The lowest [3,1]Pᵉ level of four electrons on a many-valley donor of charge 16, from its neighbours in Z

In an isotropic effective-mass model, four electrons with spin and valley labels are bound to a fixed charge Z = 16. In the continuum and in effective hartree, H = Σᵢ(pᵢ²/2 − 16/rᵢ) + Σᵢ<ⱼ 1/rᵢⱼ. The sector [3,1]Pᵉ has an orbital function of Young symmetry [3,1] (three electrons can share an orbital, but not four), L = 1 and even parity, with multiplets at E₁ ≤ E₂ ≤ …. Separate calculations give lower bounds on E₁ for two other values of the attracting charge Z, and for each a trial state with kinetic energy at most T, ⟨Σ1/rᵢ⟩ at least A and repulsion at most B:
Z | E₁ ≥ | T | A | B
10 | −108.6226 | 108.6208 | 23.2066 | 14.8250
18 | −374.2720 | 374.2699 | 43.2058 | 29.1661
What do these prove about E₁ at Z = 16, with no new integrals?

Bounds are rounded outwards (lower ones down, upper ones up), with square roots rounded up and E₁/Z² down. Gaps come from the printed bounds.

E₁ is a minimum over states, so each row gives an upper bound T − 16A + B. Shrinking all lengths by s makes that s²T − s(16A − B), whose least value is −(16A − B)²/(4T).
From Z = 10: 16A − B = 356.4806, so E₁ ≤ −247.8598 as it stands, and E₁ ≤ −292.4817 at s ≈ 1.6409.
From Z = 18: 16A − B = 662.1267, so E₁ ≤ −287.8568 as it stands, and E₁ ≤ −292.8446 at s ≈ 0.8846.

Without repulsion the sector begins with 1s²2p² at −320, so E₁ ≥ −(5/4)Z² ≥ −320. Gaps below are measured from −292.8446, relative to the 27.1554 between these two.

1. In lengths 1/Z, H/Z² has a unit attracting charge and a positive repulsion of strength 1/Z. So E₁/Z² can only rise as Z falls, and E₁ ≥ (8/9)² × (−374.2720) ≥ −295.7211, a gap of 11%.
2. A minimum of linear functions of Z is concave, and lies above its chords. As 16 = (1/4)·10 + (3/4)·18, E₁ ≥ (1/4)(−108.6226) + (3/4)(−374.2720) ≥ −307.8597, a gap of 55%. Even −(5/4)Z² alone would lose (5/4) × 6 × 2 = 15.0 to this chord, against the 15.0 lost here.
3. Likewise E₁/Z² is concave in 1/Z. As 1/16 = (5/32)/10 + (27/32)/18, E₁ ≥ 256[(5/32)(−1.0862260) + (27/32)(−1.1551605)] ≥ −292.9638, a gap of 0.44%.
4. By the dilation above, √(−E₁) is a maximum of the linear functions (ZA − B)/(2√T), so it's convex in Z. Then √(−E₁) ≤ (1/4) × 10.422217 + (3/4) × 19.346111, and E₁ ≥ −292.9280, a gap of 0.31%.
5. Its slope never exceeds the limit √(5/4), so Z = 10 alone gives √(−E₁) ≤ 10.422217 + 6 × 1.118034, and E₁ ≥ −293.4514, a gap of 2.2%.

Thus −292.9280 ≤ E₁ ≤ −292.8446, by step 4. Uncertified, an interpolation of separate variational energies at Z = 4, 6, 10 and 18 gives E₁ ≈ −292.8579, and step 4 with those energies as inputs gives −292.9257. So of the gap of 0.0834, about 0.0133 is in the borrowed trial state, 0.0678 in the chord and 0.0023 in the given lower bounds.